Rydberg blockade on a 20-site patch of the square lattice, at detuning Δ = 1

20 atoms sit on a square grid of spacing 1 (dots are empty):
  .  .  1  .  .  .
  .  2  3  4  5  6
  7  8  9 10 11  .
  . 12 13 14 15  .
  . 16 17 18 19  .
  . 20  .  .  .  .
A radius of 2.1 blockades 72 pairs. No such pair may be doubly excited. In units of half the Rabi frequency, H = −Σ σˣᵢ − Δk on the allowed configurations, where k counts excited atoms and Δ = 1. Bound the lowest energy E₀.

Bounds, including those on Hψ/ψ, ⟨k⟩ and the cliques' levels, are rounded outwards (lower ones down, upper ones up). Widths come from the printed bounds.

Keeping the blockade only inside the cliques {1,2,3,4,9}, {5,6,11}, {7,8}, {10,13,14,15,18}, {12,16,17,20}, {19} enlarges the space, which can only lower the energy. Each clique is then a superatom whose drive grows as √size, with lowest level −(1 + √(1 + 4×5))/2 > −2.792, −(1 + √(1 + 4×4))/2 > −2.562, −(1 + √(1 + 4×3))/2 > −2.303, −(1 + √(1 + 4×2))/2 = −2 and −(1 + √(1 + 4×1))/2 > −1.619, so E₀ ≥ −2×2.792 − 2.562 − 2.303 − 2 − 1.619 = −14.068.

Off-diagonal elements are ≤ 0, so E₀ ≥ min Hψ/ψ for any ψ > 0 (Barta). The N(k) configurations with k excitations leave at most F(k) atoms free to be excited. Take ψ = 0.72ᵏ. Then Hψ/ψ (last column) is lowest for an excited set that leaves the most free:
k | N | such a set | its free atoms | F | −k/0.72 − k − 0.72F ≥
0 | 1 | {} | {1…20} | 20 | −14.4
1 | 20 | {6} | {1,2,3,7,8,9,10,12…20} | 16 | −13.91
2 | 118 | {1,6} | {7,8,10,12…20} | 12 | −13.42
3 | 256 | {1,6,7} | {10,13…20} | 9 | −13.65
4 | 207 | {1,6,7,20} | {10,13,14,15,18,19} | 6 | −13.88
5 | 58 | {1,6,7,10,19} | {16,20} | 2 | −13.39
6 | 4 | {1,5,7,13,19,20} | {} | 0 | −14.34
So this ψ gives E₀ ≥ −14.40. From above, ψ = 0.75ᵏ weights the rows by N×0.5625ᵏ ≈ 1, 11.3, 37.3, 45.6, 20.7, 3.27, 0.127. The unrounded weights give ⟨k⟩ ≥ 2.704, so E₀ ≤ −(1 + 2/0.75)⟨k⟩ ≤ −9.91.

Now let ψ be any function of k. Barta gives E₀ ≥ −13.68 if every ratio r(k) = ψ(k+1)/ψ(k) has F(k)r(k) ≤ 13.68 − k − k/r(k−1). Rounding each down:
  r(0) = 13.68/20 → 0.684
  r(1) = (13.68 − 1 − 1/0.684)/16 → 0.701
  r(2) = (13.68 − 2 − 2/0.701)/12 → 0.735
  r(3) = (13.68 − 3 − 3/0.735)/9 → 0.733
  r(4) = (13.68 − 4 − 4/0.733)/6 → 0.703
  r(5) = (13.68 − 5 − 5/0.703)/2 → 0.783
and finally 13.68 − 6 − 6/0.783 ≈ 0.017 ≥ 0. This is a tridiagonal eigenproblem with squared off-diagonals (k+1)F(k) = 20, 32, 36, 36, 30, 12. Rayleigh's upper bound replaces F(k) by its mean (k+1)N(k+1)/N(k), giving 20, 2²×118/20 ≈ 23.6, 3²×256/118 ≈ 19.5, 4²×207/256 ≈ 12.9, 5²×58/207 ≈ 7.00, 6²×4/58 ≈ 2.48.

Or each excited atom brings its own factor:
atoms | neighbours | factor | true occupation ≈
6, 20 | 6: {4,5,11} | 0.87 | 0.50
1, 7 | 1: {2,3,4,9} | 1.06 | 0.57
19 | 19: {11,14,15,17,18} | 1.01 | 0.44
5, 16 | 5: {3,4,6,10,11,15} | 0.78 | 0.11
2 | 2: {1,3,4,7,8,9,12} | 0.35 | 0.02
15, 18 | 15: {5,10,11,13,14,18,19} | 0.53 | 0.05
3, 8 | 3: {1,2,4,5,8,9,10,13} | 0.57 | 0.04
11, 17 | 11: {4,5,6,9,10,14,15,19} | 0.5 | 0.02
4, 12 | 4: {1,2,3,5,6,9,10,11,14} | 0.32 | 0.01
10, 13 | 10: {3,4,5,8,9,11,13,14,15,18} | 0.71 | 0.18
14 | 14: {4,9…13,15,17,18,19} | 0.39 | 0.04
9 | 9: {1,2,3,4,7,8,10…14,17} | 0.23 | 0.01
Of the 664 configurations, none is worse than the first of these three:
  {4,8,15,17} excited, none free: −4 − 1/0.32 − 1/0.57 − 1/0.53 − 1/0.5 ≥ −12.767
  {3,6,7,15,17} excited, none free: −5 − 1/0.57 − 1/0.87 − 1/1.06 − 1/0.53 − 1/0.5 ≥ −12.734
  {1,6,7,10,16,19} excited, none free: −6 − 2/1.06 − 1/0.87 − 1/0.71 − 1/0.78 − 1/1.01 ≥ −12.717
So E₀ ≥ −12.767, against −14.40 with one factor.

Barta's and Rayleigh's bounds, each optimized separately, with parameters counted after symmetry and widths relative to the 4.9188 that driving provably gains below −6:
  ψ(k), from the two tridiagonal eigenvalues (6 parameters): [−13.6761, −10.0474], 74%
  a factor per excited atom (12 parameters, 0.1 s): [−12.6980, −10.8481], 38%
  × a function of k (17 parameters): [−11.8522, −10.8667], 20%
  × a factor per free atom (27 parameters, 0.2 s): [−11.1973, −10.9103], 5.8%
  × pair factors at distance 2 in the blockade graph (70 parameters, 0.6 s): [−11.0649, −10.9140], 3.1%
  eigenvector (all 664 configurations): [−10.9189, −10.9188]

Elsewhere ψ(k) gives [−4.15, −3.69] at Δ = −4, [−10.43, −7.80] at Δ = 0, [−17.66, −13.69] at Δ = 2 and [−120.61, −120.12] at Δ = 20. For large Δ the ends approach −6Δ − 12/Δ and −6Δ − 2.48/Δ.